9 repelling beads joined by 12 springs

Classical beads a to i move in three dimensions. Each of the springs ab, ag, bc, be, bi, cd, de, di, ef, eh, fg, hi has the energy r²/2, and each of the 36 pairs of beads adds 1/r, r being their distance. Springs can cross. Enclose the lowest energy E₀.

Bounds are rounded outwards (lower ones down, upper ones up), the best c down, and energies in other dimensions up. Gaps come from the printed bounds.

For any w > 0, 1/r ≥ m(w) − wr²/2 with m = (3/2)w^(1/3), and equality at w = 1/r³. Giving each pair a weight w leaves Σ m(w) plus a quadratic form in the positions, with the matrix Ω = L − L(w), where L is the springs' graph Laplacian and L(w) that of the weights. So Ω ⪰ 0 proves E₀ ≥ Σ m(w).

Equal weights. The degrees are 2, 4, 2, 3, 4, 2, 2, 2, 3, and det(λ − L) = λ(λ − 3)²(λ² − 5λ + 3)(λ² − 5λ + 5)(λ² − 8λ + 11). Its lowest nonzero root, 0.6972, must cover the eigenvalue 9w of L(w), so w = 0.07746 (rounded down) and E₀ ≥ 23.01.

Paths. There are 12, 15, 9 pairs at graph distances D = 1, 2, 3. Try w = c/D³. By Cauchy–Schwarz a pair's r² is at most D times the sum of r² along a shortest path, so it loads each spring there by c/D², shared equally among such paths. The loads, divided by c, are
ab ef: 1 + 4/4 + 4/9 = 2.4444
be: 1 + (11/3)/4 + (23/12)/9 = 2.1296
bi de: 1 + (8/3)/4 + (29/12)/9 = 1.9352
bc eh: 1 + (7/3)/4 + (7/3)/9 = 1.8426
ag fg: 1 + 2/4 + 2/9 = 1.7222
di: 1 + (5/3)/4 + (11/12)/9 = 1.5185
cd hi: 1 + (4/3)/4 + (4/3)/9 = 1.4815
Loads up to 1 keep Ω ⪰ 0, so c ≈ 0.4091. The unrounded c gives m ≈ 1.1135, 0.5568, 0.3712 and E₀ ≥ 25.05. Testing Ω directly allows c = 0.5347, for 27.39.

Free weights. E is convex in the Gram matrix of the beads, so its minimum in 8 dimensions is easy to find, and its unrounded distances give the best w, here rounded down.
pairs | D | r | w | m
ab ef | 1 | 1.458 | 0.322 | 1.02812
ag fg | 1 | 1.216 | 0.556 | 1.23343
bc eh | 1 | 1.282 | 0.474 | 1.16955
be | 1 | 1.288 | 0.467 | 1.16376
bi de | 1 | 1.363 | 0.395 | 1.10059
cd hi | 1 | 1.155 | 0.648 | 1.29802
di | 1 | 1.118 | 0.716 | 1.34193
ac fh | 2 | 2.469 | 0.0664 | 0.60741
ae bf | 2 | 2.124 | 0.104 | 0.70540
af | 2 | 1.855 | 0.156 | 0.80748
ai df | 2 | 2.721 | 0.0496 | 0.55113
bd ei | 2 | 1.428 | 0.343 | 1.05000
bg eg | 2 | 2.308 | 0.0813 | 0.64981
bh ce | 2 | 2.058 | 0.114 | 0.72732
ci dh | 2 | 1.736 | 0.19 | 0.86233
ad fi | 3 | 2.790 | 0.046 | 0.53746
ah cf | 3 | 3.104 | 0.0334 | 0.48307
cg gh | 3 | 3.349 | 0.0266 | 0.44777
ch | 3 | 2.682 | 0.0518 | 0.55916
dg gi | 3 | 3.368 | 0.0261 | 0.44494
Ω has the diagonal 0.667, 1.7, 0.396, 0.586, 1.7, 0.667, 0.62, 0.396, 0.586, and exact elimination finds only the positive pivots 0.667, 1.01, 0.181, 0.254, 0.325, 0.02, 0.001, 0.01. So E₀ ≥ 29.665. Weights of 14 digits (<0.01 s) give 29.681637, and with the best of 150 descents in 3D,
29.681637 ≤ E₀ ≤ 29.681638.

Relative to the upper bound, the gap is 22% with equal weights, 16% with paths, 7.7% with the best c and under 0.0001% with free weights. The relaxed optimum spans 3 dimensions (numerically), with Σx² = 12.7, 5.39, 1.38 along its principal axes. The best energies found in 1D (36.2635) and in 2D (29.9592) obey the same bound.